The lowest π level of OH⁸⁺ at R = 0.39, by local energies

In atomic units and in the 3D continuum, one electron has h = −∇²/2 − 8/r₁ − 1/r₂, with the two centres fixed 0.39 apart. Bound its lowest energy E with angular momentum 1 about the axis.

Final and intermediate bounds are rounded outwards (lower ones down, upper ones up), with their coefficients and those of P rounded in the safe direction. Gaps come from the printed bounds.

1. The united atom. Giving the centres 8/9 and 1/9 of the kinetic energy makes h an average of two atoms of charge 9, whose lowest level here has n = 2: E ≥ −9²/8 = −10.125.

2. Separation. Put ξ = (r₁ + r₂)/0.39, η = (r₂ − r₁)/0.39, x = (1 − η)/2 and ψ = ρe^(iφ)·(ξ + c)^σ·e^(βη − pξ)P(x), with σ = 3.51/(2p) − 2. Then hψ/ψ + 2p²/0.39² = (GP/P − f)/(2r₁r₂), where y = 1/(ξ + c),
f = σ[2pc + σ + 3 − 2(p(c² − 1) + c(σ + 1))y + (σ − 1)(c² − 1)y²] and GP = x(1 − x)(4(p² − β²)P + 4βP′ − P″) + (1 − 2x)((4β − 2.73)P − 2P′).
By Barta's inequality, P > 0 and GP ≥ P·max f prove that h, at angular momentum 1, is at least −2p²/R², with R the distance between the centres. P comes from the power series, and a polynomial is nonnegative on [0, 1] if its coefficients' running sums are. Here ρ and φ are cylindrical coordinates.
At p = 0.8575, σ = 3.51/1.715 − 2 ≈ 0.046647, and c = 0.643 gives f ≤ 0.19356 − 0.01586y + 0.02609y² ≤ 0.19358 for 0 < y ≤ 1/1.643.
With β = 0.6, P = 1 − 0.262x + 0.103x² has GP − 0.19358P = 0.00042 + 0.00360296x + 0.03180531x² + 0.121527125x³ − 0.154626175x⁴, with running sums 0.00042, 0.00402296, 0.03582827, 0.157355395, 0.00272922.
So E ≥ −2·0.8575²/0.39² ≥ −9.6688.
At p = 0.8567, σ = 3.51/1.7134 − 2 ≈ 0.048558, and c = 0.642 gives f ≤ 0.20145 − 0.01646y + 0.02716y² ≤ 0.20150 for 0 < y ≤ 1/1.642.
With β = 0.5, P = 1 − 0.4658x + 0.1724x² − 0.0277x³ + 0.0079x⁴ has GP − 0.20150P = 0.0001 + 0.00043226x − 0.000465647048x² + 0.000495537192x³ + 0.015457664044x⁴ + 0.017246328336x⁵ − 0.015292342524x⁶, with running sums 0.0001, 0.00053226, 0.000066612952, 0.000562150144, 0.016019814188, 0.033266142524, 0.0179738.
So E ≥ −2·0.8567²/0.39² ≥ −9.6507.

3. A trial state. Take ρe^(iφ)·e^(−0.84ξ)Y with Y = 1 + 0.7η + 0.3η². The volume element is (ξ² − η²)dξ dη. So for charges Z₁ and Z₂ and a decay rate w in ξ, ⟨h⟩ = 2⟨w²(ξ² − 1) + (1 − η²)Y′²/Y² − R(Z₁ + Z₂)ξ − R(Z₁ − Z₂)η⟩/(R²⟨ξ² − η²⟩), with separate averages over ξ and η. The prefactor is harmonic, so it only changes the weights. The weight (ξ² − 1)e^(−1.68ξ) on ξ > 1 gives ⟨ξ⟩ = 2263/938 and ⟨ξ²⟩ = 66424/9849. Also
Y² = 1 + 1.4η + 1.09η² + 0.42η³ + 0.09η⁴ and (1 − η²)Y′² = 0.49 + 0.84η − 0.13η² − 0.84η³ − 0.36η⁴.
The weight (1 − η²)Y² has mean 143/175 on |η| < 1, and gives ⟨η⟩ = 553/2145, ⟨η²⟩ = 521/2145 and ⟨(1 − η²)Y′²/Y²⟩ = 758/2145. So
⟨h⟩ ≈ 2(0.84²·5.74424 + 0.353380 − 3.51·2.41258 − 2.73·0.257809)/(0.39²(6.74424 − 0.242890)), and ⟨h⟩ ≤ −9.6383.

Result: −9.6507 ≤ E ≤ −9.6383. Relative to the trial state's total binding, 9.6383, the gaps are 5.0% (united atom), 0.32% (P of degree 2) and 0.13% (P of degree 4). Numerical separation gives −9.6422 (uncertified), 0.0085 above the lower bound and 0.0039 below the upper. At p = 0.8567, the best functions of ξ and η would have max f ≈ 0.199285 and min GP/P ≈ 0.203459 (uncertified), where the proof has 0.20150 for both.
With the centres' own energy 8/0.39, the total lies between 10.8621 and 10.8746, at least 18.8621 above the separated limit −8.

Second case. One electron has h = −∇²/2 − 8/r₁ − 1/r₂, with the two centres fixed 0.78 apart.

1. The united atom. As in the last case.

2. Separation. Put ξ = (r₁ + r₂)/0.78, η = (r₂ − r₁)/0.78, x = (1 − η)/2 and ψ = ρe^(iφ)·(ξ + c)^σ·e^(βη − pξ)P(x), with σ = 7.02/(2p) − 2. Then hψ/ψ + 2p²/0.78² = (GP/P − f)/(2r₁r₂), where y = 1/(ξ + c),
f = σ[2pc + σ + 3 − 2(p(c² − 1) + c(σ + 1))y + (σ − 1)(c² − 1)y²] and GP = x(1 − x)(4(p² − β²)P + 4βP′ − P″) + (1 − 2x)((4β − 5.46)P − 2P′).
At p = 1.675, σ = 7.02/3.35 − 2 ≈ 0.095522, and c = 0.756 gives f ≤ 0.5377 − 0.0211y + 0.0371y² ≤ 0.5378 for 0 < y ≤ 1/1.756.
With β = 1.2, P = 1 − 0.6x + 0.37x² has GP − 0.5378P = 0.0022 + 0.00118x + 0.156814x² + 2.235025x³ − 2.021125x⁴, with running sums 0.0022, 0.00338, 0.160194, 2.395219, 0.374094.
So E ≥ −2·1.675²/0.78² ≥ −9.2230.
At p = 1.6659, σ = 7.02/3.3318 − 2 ≈ 0.10697, and c = 0.7525 gives f ≤ 0.60055 − 0.02362y + 0.04144y² ≤ 0.60057 for 0 < y ≤ 1/1.7525.
With β = 1.1, P = 1 − 0.8303x + 0.4641x² − 0.1343x³ + 0.0518x⁴ has GP − 0.60057P = 0.00003 + 0.000542511x − 0.000215773572x² + 0.000764172056x³ + 0.017589155984x⁴ + 0.363287859764x⁵ − 0.324314166232x⁶, with running sums 0.00003, 0.000572511, 0.000356737428, 0.001120909484, 0.018710065468, 0.381997925232, 0.057683759.
So E ≥ −2·1.6659²/0.78² ≥ −9.1231.

3. A trial state. Take ρe^(iφ)·e^(−1.63ξ)Y with Y = 1 + 1.4η + 1.2η² + 0.6η³. The weight (ξ² − 1)e^(−3.26ξ) on ξ > 1 gives ⟨ξ⟩ = 58519/34719 and ⟨ξ²⟩ ≈ 3.06810. Also
Y² = 1 + 2.8η + 4.36η² + 4.56η³ + 3.12η⁴ + 1.44η⁵ + 0.36η⁶ and (1 − η²)Y′² = 1.96 + 6.72η + 8.84η² + 1.92η³ − 7.56η⁴ − 8.64η⁵ − 3.24η⁶.
The weight (1 − η²)Y² has mean 1258/875 on |η| < 1, and gives ⟨η⟩ = 892/1887, ⟨η²⟩ = 7057/20757 and ⟨(1 − η²)Y′²/Y²⟩ = 2560/1887. So
⟨h⟩ ≈ 2(1.63²·2.0681 + 1.35665 − 7.02·1.68550 − 5.46·0.472708)/(0.78²(3.06810 − 0.339982)), and ⟨h⟩ ≤ −9.1117.

Result: −9.1231 ≤ E ≤ −9.1117. Relative to the trial state's total binding, 9.1117, the gaps are 11.1% (united atom), 1.2% (P of degree 2) and 0.13% (P of degree 4). Numerical separation gives −9.1150 (uncertified). At p = 1.6659, the best functions of ξ and η would have max f ≈ 0.598181 and min GP/P ≈ 0.604871 (uncertified), where the proof has 0.60057 for both.
With the centres' own energy 8/0.78, the total lies between 1.1333 and 1.1448, at least 9.1333 above the separated limit −8.